Adsorbed layer on the honeycomb lattice, with a hard core, V₂, V₄ and V₅

The infinite honeycomb lattice consists of the integer points (x, y) with x − y not divisible by 3, with metric R² = x² + xy + y². Each site has an occupation n = 0 or 1, and H = Σ V nᵢnⱼ, counting each pair once, with couplings labelled by symmetry class. No two particles may form a pair of class 1. The particles model adatoms on the threefold hollows of a close-packed layer, ignoring any lower symmetry of the substrate.

class | R² | example | pairs per site
1 | 1 | (1,0) to (0,1) | 3/2
2 | 3 | (2,0) to (0,1) | 3
4 | 7 | (−2,0) to (0,1) | 3
5 | 9 | (−2,0) to (1,0) | 3

Bound the least energy per site E₀ at each coverage θ from 0 to close packing, for (V₂, V₄, V₅) = (12, 5, −4), (10, −1, −4) and (6, −1, −1).

With spatial averages θ = ⟨n⟩ and P = ⟨nᵢnⱼ⟩, the energy per site is E = 3V₂P₂ + 3V₄P₄ + 3V₅P₅. An inequality that holds in every state of a small cluster can be averaged over all the cluster's symmetry images. That makes it a linear constraint on these moments in any configuration, periodic or not. Below, a, b, c, … are the values on a cluster's sites, in order, and brackets give the classes of their pairs. Coexisting domains of two structures attain the chord between their points (θ, E). Kanamori's method proves a chord to be E₀ by writing E minus the chord as a sum of nonnegative terms.

For (12, 5, −4), E = 36P₂ + 15P₄ − 12P₅. A search of periodic cells suggests these structures, with moments (θ, P₂, P₄, P₅):
I: the empty lattice; (0, 0, 0, 0); E = 0
II: particles only at (1,0), with periods (3,0), (0,3) (6-site √3×√3 cell); (1/6, 0, 0, 1/6); E = −2
III: particles only at (2,0), (0,1), with periods (3,0), (0,3) (6-site √3×√3 cell); (1/3, 1/6, 0, 1/3); E = 2
IV: particles only where x − y ≡ 1 mod 3 (2-site cell); (1/2, 1/2, 0, 1/2); E = 12

On the triangle a (−2,0), b (1,0), c (0,1) [bc excluded; ac in class 4; ab in 5], the integer N = b+c−a has ⟨N⟩ = θ and ⟨N²⟩ = 3θ − 2P₄ − 2P₅, so N(N−1) ≥ 0 gives L₁ = θ − P₄ − P₅ ≥ 0.
Chord I–II is exact, as E + 12θ = 12L₁ + 36P₂ + 27P₄ ≥ 0.
On the 7-site cluster a (1,0), b (2,0), c (−1,1), d (0,1), e (2,1), f (0,2), g (1,2), add these lines, whose means follow the arrows:
  2e − (a + b + c + d + f + g) → −4θ
  ac + af + bd + bg + cf + dg → 6P₂
  bc + cg → 2P₄
  −2ce → −2P₅
  ag + bf − 2de → 0, in a further class 3, with R² = 4
Over 31 allowed states the least sum is −1, so L₂ = 1 − 4θ + 6P₂ + 2P₄ − 2P₅ ≥ 0.
Chord II–III is exact, as E − (24θ − 6) = 6L₂ + 3P₄ ≥ 0.
On the parallelogram a (1,0), b (2,0), c (−1,1), d (0,1) [ab, ad, cd excluded; ac, bd in 2; bc in 4], N = a+b+c+d has ⟨N⟩ = 4θ and ⟨N²⟩ = 4θ + 4P₂ + 2P₄, so (N−1)(N−2) ≥ 0 gives L₃ = 1 − 4θ + 2P₂ + P₄ ≥ 0.
Chord III–IV is exact, as E − (60θ − 18) = 12L₁ + 18L₃ + 9P₄ ≥ 0.
On (1,0), (0,1) [excluded], L₄ = ⟨(1−a)(1−b)⟩ = 1 − 2θ ≥ 0.
Also 1/2 − θ = (1/2)L₄, so IV is close-packed.

So at chemical potential μ the ground state has θ = 1/6 for −12 < μ < 24 and θ = 1/3 for 24 < μ < 60. A linear program at fixed θ also bounds E₀, starting from the range that the one-site moment leaves each term alone (Fréchet's inequalities). The table gives its bound at the θ of II, III and IV as larger clusters are admitted, and the worst gap there, relative to |E| = 12 of IV.

θ | 1/6 | 1/3 | 1/2 | gap
each term alone (Fréchet) | −2 | −4 | −6 | 150%
plus L on ≤ 2 sites | −2 | −4 | −6 | 150%
plus L on ≤ 3 sites | −2 | −4 | −6 | 150%
plus L on ≤ 4 sites | −2 | 2 | 12 | 0
plus L on ≤ 7 sites | −2 | 2 | 12 | 0

For (10, −1, −4), E = 30P₂ − 3P₄ − 12P₅. The candidates are:
I: θ = 0, E = 0
II: θ = 1/6, E = −2
V: particles only where 4x − y ≡ 1, 11 mod 12 (8-site cell); (1/4, 0, 1/12, 1/12); E = −5/4
III: θ = 1/3, E = 1
IV: θ = 1/2, E = 9

Chord I–II is exact, as E + 12θ = 12L₁ + 30P₂ + 9P₄ ≥ 0.
On a (0,−1), b (1,−1), c (−1,0), d (1,0), e (2,0), f (−1,1), g (0,1), k (0,2), add:
  2(a + c) − (b + d + f + g) → 0
  3(dk + eg) + af + bc + bg + df − 2(ad + cg) → 6P₂
  −3(ae + ck) → −6P₄
  −3(ak + ce) → −6P₅
  3ek + bf − 2(ag + cd) → 0, in class 3
Over 52 allowed states the least sum is −1, so L₅ = 1 + 6P₂ − 6P₄ − 6P₅ ≥ 0.
Chord II–V is exact, as E − (9θ − 7/2) = (9/4)L₂ + (5/4)L₅ + 9P₂ ≥ 0.
On a (1,−1), b (−1,0), c (1,0), d (2,0), e (−1,1), f (0,1), g (0,2), add:
  b − (a + d + e) − 2(c + f + g) → −8θ
  2cg + ad + af + ce + df + eg − ab → 6P₂
  ag → P₄
  −bd → −P₅
  dg − bc → 0, in class 3
Over 38 allowed states the least sum is −2, so L₆ = 2 − 8θ + 6P₂ + P₄ − P₅ ≥ 0.
Chord V–III is exact, as E − (27θ − 8) = (3/4)L₂ + (5/4)L₅ + 3L₆ ≥ 0.
On the sites of L₅, add:
  −(d + g) → −2θ
  dk + eg → 2P₂
  −(ae + ck) → −2P₄
  −(ak + ce) → −2P₅
  ek − bf → 0, in class 3
Over 52 allowed states the least sum is −1, so L₇ = 1 − 2θ + 2P₂ − 2P₄ − 2P₅ ≥ 0.
Chord III–IV is exact, as E − (48θ − 15) = 9L₃ + 6L₇ ≥ 0.
So θ = 1/6 for −12 < μ < 9, θ = 1/4 for 9 < μ < 27 and θ = 1/3 for 27 < μ < 48. At θ = 1/2 the linear program's bound, with Fréchet's inequalities always kept, drops from 9 to 36/5 without L₃ and 7 without L₇. No other single L matters there.

For (6, −1, −1), E = 18P₂ − 3P₄ − 3P₅. The candidates are:
I: θ = 0, E = 0
II: θ = 1/6, E = −1/2
V: θ = 1/4, E = −1/2
VI: particles only at (0,−1), (2,0), (0,1), (1,3), with periods (3,−3), (3,3) (12-site cell); (1/3, 1/9, 1/6, 1/9); E = 7/6
VII: particles only where 4x − y ≡ 1, 8, 11, 14, 20 mod 21 (14-site √7×√7 cell); (5/14, 1/7, 1/7, 1/7); E = 12/7
VIII: particles only where 2x − 5y ≡ 1, 2, 5, 13, 16, 17 mod 24 (16-site cell); (3/8, 1/6, 1/6, 1/12); E = 9/4
IX: particles only where 7x − y ≡ 1, 4, 10, 14, 16, 20, 26, 29, 31, 35, 40, 44 mod 45 (30-site cell); (2/5, 2/9, 7/45, 1/9); E = 16/5
X: particles only at (0,−4), (1,−3), (−1,−2), (2,−2), (0,−1), (−2,0), (2,0), (7,0), (−4,1), (0,1), (3,1), (5,1), (−2,2), (1,2), (6,2), (−1,3), (2,3), (4,3), (0,4), (1,5), (3,5), (4,6), (0,7), (2,7), with periods (−4,8), (9,3) (56-site cell); (3/7, 25/84, 5/42, 11/56); E = 247/56
IV: θ = 1/2, E = 15/2

Chord I–II is exact, as E + 3θ = 3L₁ + 18P₂ ≥ 0.
Chord II–V is exact, as E + 1/2 = (1/2)L₅ + 15P₂ ≥ 0.
On the centred triangle a (1,−1), b (1,0), c (2,0), d (0,1) [ab, bc, bd excluded; ac, ad, cd in 2], N = a+b+c+d has ⟨N⟩ = 4θ and ⟨N²⟩ = 4θ + 6P₂, so (N−1)(N−2) ≥ 0 gives L₈ = 1 − 4θ + 3P₂ ≥ 0.
Chord V–VI is exact, as E − (20θ − 11/2) = (1/2)L₅ + 5L₈ ≥ 0.
Chord VI–VII is exact, as E − (23θ − 13/2) = (3/2)L₇ + 5L₈ ≥ 0.
On a (1,0), b (2,0), c (0,1), d (2,1), e (3,1), f (0,2) [ab, ac, bd, cf, de excluded; af, bc, df in 2; ae, ef in 4; ce in 5], L₉ = ⟨af(1−d)(1−e) + e(1−a)(1−c)(1−f) + d(1−a)(1−c)(1−f) + (1−a)(1−b)(1−c)(1−d)⟩ = 1 − 2θ + P₂ − 2P₄ − P₅ ≥ 0.
Chord VII–VIII is exact, as E − (30θ − 9) = 3L₃ + 3L₈ + 3L₉ ≥ 0.
On a (0,−1), b (1,−1), c (3,−1), d (−1,0), e (1,0), f (2,0), g (0,1), k (0,2), add:
  3d − a − 2(b + e + g + k) − 4(c + f) → −14θ
  3fg + 2(bf + ce + ek) − ae − 3dg → 5P₂
  2cg + af − 2dk → P₄
  2(ac + ck) − df → 3P₅
  2(bc + fk) − ag − 3de → 0, in class 3
Over 57 allowed states the least sum is −4, so L₁₀ = 4 − 14θ + 5P₂ + P₄ + 3P₅ ≥ 0.
Chord VIII–IX is exact, as E − (38θ − 12) = (11/2)L₃ + (9/2)L₉ + (1/2)L₁₀ ≥ 0.
On (0,−1), (1,0), (2,0) [bc excluded; ab in 2; ac in 4], (b+c−a)(b+c−a−1) ≥ 0 gives L₁₁ = θ − P₂ − P₄ ≥ 0.
On a (2,−3), b (0,−2), c (2,−2), d (3,−2), e (0,−1), f (1,−1), g (3,−1), k (4,−1), l (−1,0), m (1,0), o (2,0), p (−1,1), r (0,1), s (2,1), t (3,1), u (−2,2), v (0,2), w (1,2), β (−1,3), add:
  −2(f + o + r) − 3(c + e + g + p + s + v) − 4m → −28θ
  4(ce + gs + pv) + af + bf + ko + ot + ru + rβ − 2(cg + ep + fo + fr + or + sv) − 4(ab + ad + bl + dk + kt + lu + tw + uβ + wβ) → −30P₂
  2(cl + de + ds + gw + lv + pw) − (ag + bp + ck + eu + sβ + tv) − 2(cr + eo + fs + fv + gr + op) → −6P₄
  3(ao + br + fk + fu + oβ + rt) + 2(al + bd + dt + kw + lβ + uw) → 30P₅
  4(ak + bu + tβ) − 2(ar + bo + ft + fβ + kr + ou) → 0, in a further class 6, with R² = 12
Over 11,206 allowed states the least sum is −16, so L₁₂ = 8 − 14θ − 15P₂ − 3P₄ + 15P₅ ≥ 0.
Chord IX–X is not proved: E − ((339/8)θ − 1215/88) = (129/16)L₃ + (843/176)L₉ + (9/8)L₁₁ + (21/176)L₁₂ ≥ 0 falls 5/88 short.
Chord X–IV is not proved: E − ((173/4)θ − 625/44) = (75/8)L₃ + (369/88)L₉ + (15/4)L₁₁ + (7/88)L₁₂ ≥ 0 falls 7/88 short, at moments (5/11, 4/11, 1/11, 3/11) for which no structure was found.
So θ = 1/6 for −3 < μ < 0, θ = 1/4 for 0 < μ < 20, θ = 1/3 for 20 < μ < 23, θ = 5/14 for 23 < μ < 30 and θ = 3/8 for 30 < μ < 38. This leaves out the structures next to an unproved chord. At θ = 1/2 the linear program's bound drops from 15/2 to 288/49 without L₃ and 81/11 without L₁₁. No other single L matters there.

The searches whose results were kept took 2 s.